One electron in BeH₃⁶⁺, with neighbouring nuclei 0.5 bohr apart

Nuclei of charges 4, 1, 1 and 1 are fixed at the corners of a regular tetrahedron of edge 0.5 bohr. In atomic units and in the continuum, an electron has h = −∇²/2 − Σ Zₖ/rₖ. Bound its lowest level E.

Final and intermediate bounds are rounded outwards (lower ones down, upper ones up), with their coefficients and those of P rounded in the safe direction. Gaps come from the printed bounds.

1. The united atom. With kinetic shares 4/7, 1/7, 1/7, 1/7, h is an average of atoms of charge 7, so E ≥ −7²/2 = −24.5.

2. One function on each nucleus. With K = (κ² − ∇²)/2, each 1/rₖ is K/κ on e^(−κrₖ) and at most K/(2κ) on its K-orthogonal complement (Coulomb Sturmians). In K's inner product their normalized overlap is S = (1 + κd)e^(−κd) at distance d. So h's nth level is at least −κ²/2 if Σ Zₖ + λₙ ≤ 2κ, where λₙ is the nth largest eigenvalue of SₖₗZₗ.
At κ = 5.62, S is at most 0.2294 (d = 0.5), and λ₁ is at most the largest row sum with the weights 1, 0.33, 0.33, 0.33:
nucleus 1: 4 + 0.99·0.2294 ≤ 4.228
nuclei 2, 3 and 4: 1 + (4.66·0.2294)/0.33 ≤ 4.240
As 7 + 4.240 ≤ 2·5.62, E ≥ −5.62²/2 ≥ −15.80.

3. Sharing between pairs of nuclei. Take a charge 1 from each end of 1–2, 1–3, 1–4, and share the kinetic energy in proportion to charge. That makes h an average of diatomics h′ with charges 7/2 and 7/2, and of atoms of charge 7 with weight 1/7. Let R be a diatomic's length, and r₁ and r₂ the distances to its ends. Put ξ = (r₁ + r₂)/R, η = (r₂ − r₁)/R, x = η² and ψ = (ξ + c)^σ·e^(−pξ)P(x), with σ = 7R/(2p) − 1. Then h′ψ/ψ + 2p²/R² = (GP/P − f)/(2r₁r₂), where y = 1/(ξ + c),
f = σ[2pc + σ + 1 − 2(p(c² − 1) + cσ)y + (σ − 1)(c² − 1)y²] and GP = (1 − x)(p²P − 2P′ − 4xP″) + 4xP′.
By Barta's inequality, P > 0 and GP ≥ P·max f prove that h′ is at least −2p²/R². P comes from the power series, and a polynomial is nonnegative on [0, 1] if its coefficients' running sums are.
R = 0.5, p = 1.35: σ = 3.5/2.7 − 1 ≈ 0.29630, and c = 0.9 gives f ≤ 1.105 − 0.006y + 0.040y² ≤ 1.113 for 0 < y ≤ 1/1.9. P = 1 + 0.35x + 0.04x² has GP − 1.113P = 0.0095 + 0.045825x + 0.190505x² − 0.0729x³, with running sums 0.0095, 0.055325, 0.24583, 0.17293. So h′ ≥ −2·1.35²/0.5² ≥ −14.58.
Hence E ≥ −(1/7)(49/2) − (6/7)·14.58 = −5599/350 ≥ −16.00.

4. A trial state. Put e^(−s) at nucleus 1, with s = 4.2r. Its kinetic energy is (1/2)·4.2², and its potential is 4.2·v(s), with v = 1/s − (1/s + 1)e^(−2s).
Charge 4 at the centre: v = 1.
Charge 3 at distance 0.5: s = 2.1 and v ≥ 0.45405.
So E ≤ (1/2)·4.2² − 4.2·(4 + 3·0.45405) ≤ −13.70.

Result: −15.80 ≤ E ≤ −13.70. Relative to the trial state's total binding, 13.70, the gaps are 78.8% (united atom), 15.3% (Sturmians) and 16.8% (pairs of nuclei). A Gaussian basis gives −14.06 (uncertified), 1.74 above the lower bound and 0.36 below the upper. The nuclei repel by 15/0.5 = 30, so the total is at least 14.2, above the −8 of separated nuclei.

Second case. Nuclei of charges 4, 1, 1 and 1 are fixed at the corners of a regular tetrahedron of edge 0.8 bohr.

1. The united atom. As in the last case.

2. One function on each nucleus.
At κ = 5.52, S is at most 0.0655 (d = 0.8), and λ₁ is at most the largest row sum with the weights 1, 0.091, 0.091, 0.091:
nucleus 1: 4 + 0.273·0.0655 ≤ 4.018
nuclei 2, 3 and 4: 1 + (4.182·0.0655)/0.091 ≤ 4.011
As 7 + 4.018 ≤ 2·5.52, E ≥ −5.52²/2 ≥ −15.24.

3. A ball around each nucleus. For any vector field F, −∇² ≥ div F − F². Take F outward, of size Z(1 − x²) with x = r/a, in disjoint balls of radius a, and zero outside. In a ball that leaves the potential −W, with W ≤ Z²(1 − x²)²/2 + 2Zx/a + Σ Zₖ/(dₖ − ax), summed over the other nuclei at distances dₖ. That sum is convex, so it lies below its chord. The resulting quartic is convex for x ≥ 0.6, and below that x² − x⁴/2 ≥ 0.82x². Outside the balls the attraction is harmonic, so it peaks on a surface, where it's below W. Hence E ≥ −max W.
Nucleus 1, a = 0.48: the chord runs from 3/0.8 = 3.75 to 3/0.32 = 9.375, so
W ≤ 11.75 + 22.30x − 16x² + 8x⁴ ≤ max(11.75 + 0.6·22.30 − 0.36·13.12, 26.05) = 26.05.
Nuclei 2, 3 and 4, a = 0.32: the chord runs from 6/0.8 = 7.5 to 6/0.48 = 12.5, so
W ≤ 8 + 11.25x − x² + x⁴/2 ≤ max(8 + 0.6·11.25 − 0.36·0.82, 18.75) = 18.75.
So E ≥ −26.05.

4. A trial state. Put e^(−s) at nucleus 1, with s = 4r. Its kinetic energy is (1/2)·4², and its potential is 4·v(s), with v = 1/s − (1/s + 1)e^(−2s).
Charge 4 at the centre: v = 1.
Charge 3 at distance 0.8: s = 3.2 and v ≥ 0.31031.
So E ≤ (1/2)·4² − 4·(4 + 3·0.31031) ≤ −11.72.

Result: −15.24 ≤ E ≤ −11.72. Relative to the trial state's total binding, 11.72, the gaps are 109% (united atom), 30.0% (Sturmians) and 122% (balls). A Gaussian basis gives −11.85 (uncertified). The nuclei repel by 15/0.8 = 18.75, so the total is at least 3.51, above the −8 of separated nuclei.

Third case. Nuclei of charges 4, 1, 1 and 1 are fixed at the corners of a regular tetrahedron of edge 1.65 bohr.

1. The united atom. As in the last case.

2. A ball around each nucleus.
Nucleus 1, a = 0.99: the chord runs from 3/1.65 ≤ 1.819 to 3/0.66 ≤ 4.546, so
W ≤ 9.819 + 10.81x − 16x² + 8x⁴ ≤ max(9.819 + 10.81²/(4·13.12), 12.629) = 12.629.
Nuclei 2, 3 and 4, a = 0.66: the chord runs from 6/1.65 ≤ 3.637 to 6/0.99 ≤ 6.061, so
W ≤ 4.137 + 5.455x − x² + x⁴/2 ≤ max(4.137 + 0.6·5.455 − 0.36·0.82, 9.092) = 9.092.
So E ≥ −12.629.

3. A trial state. Put e^(−s) at nucleus 1, with s = 4r. Its kinetic energy is (1/2)·4², and its potential is 4·v(s), with v = 1/s − (1/s + 1)e^(−2s).
Charge 4 at the centre: v = 1.
Charge 3 at distance 1.65: s = 6.6 and v ≥ 0.15151.
So E ≤ (1/2)·4² − 4·(4 + 3·0.15151) ≤ −9.818.

Result: −12.629 ≤ E ≤ −9.818. Relative to the trial state's total binding, 9.818, the gaps are 150% (united atom) and 28.6% (balls). The nuclei repel by 15/1.65 ≥ 9.090, so the total is at least −3.539, above the −8 of separated nuclei.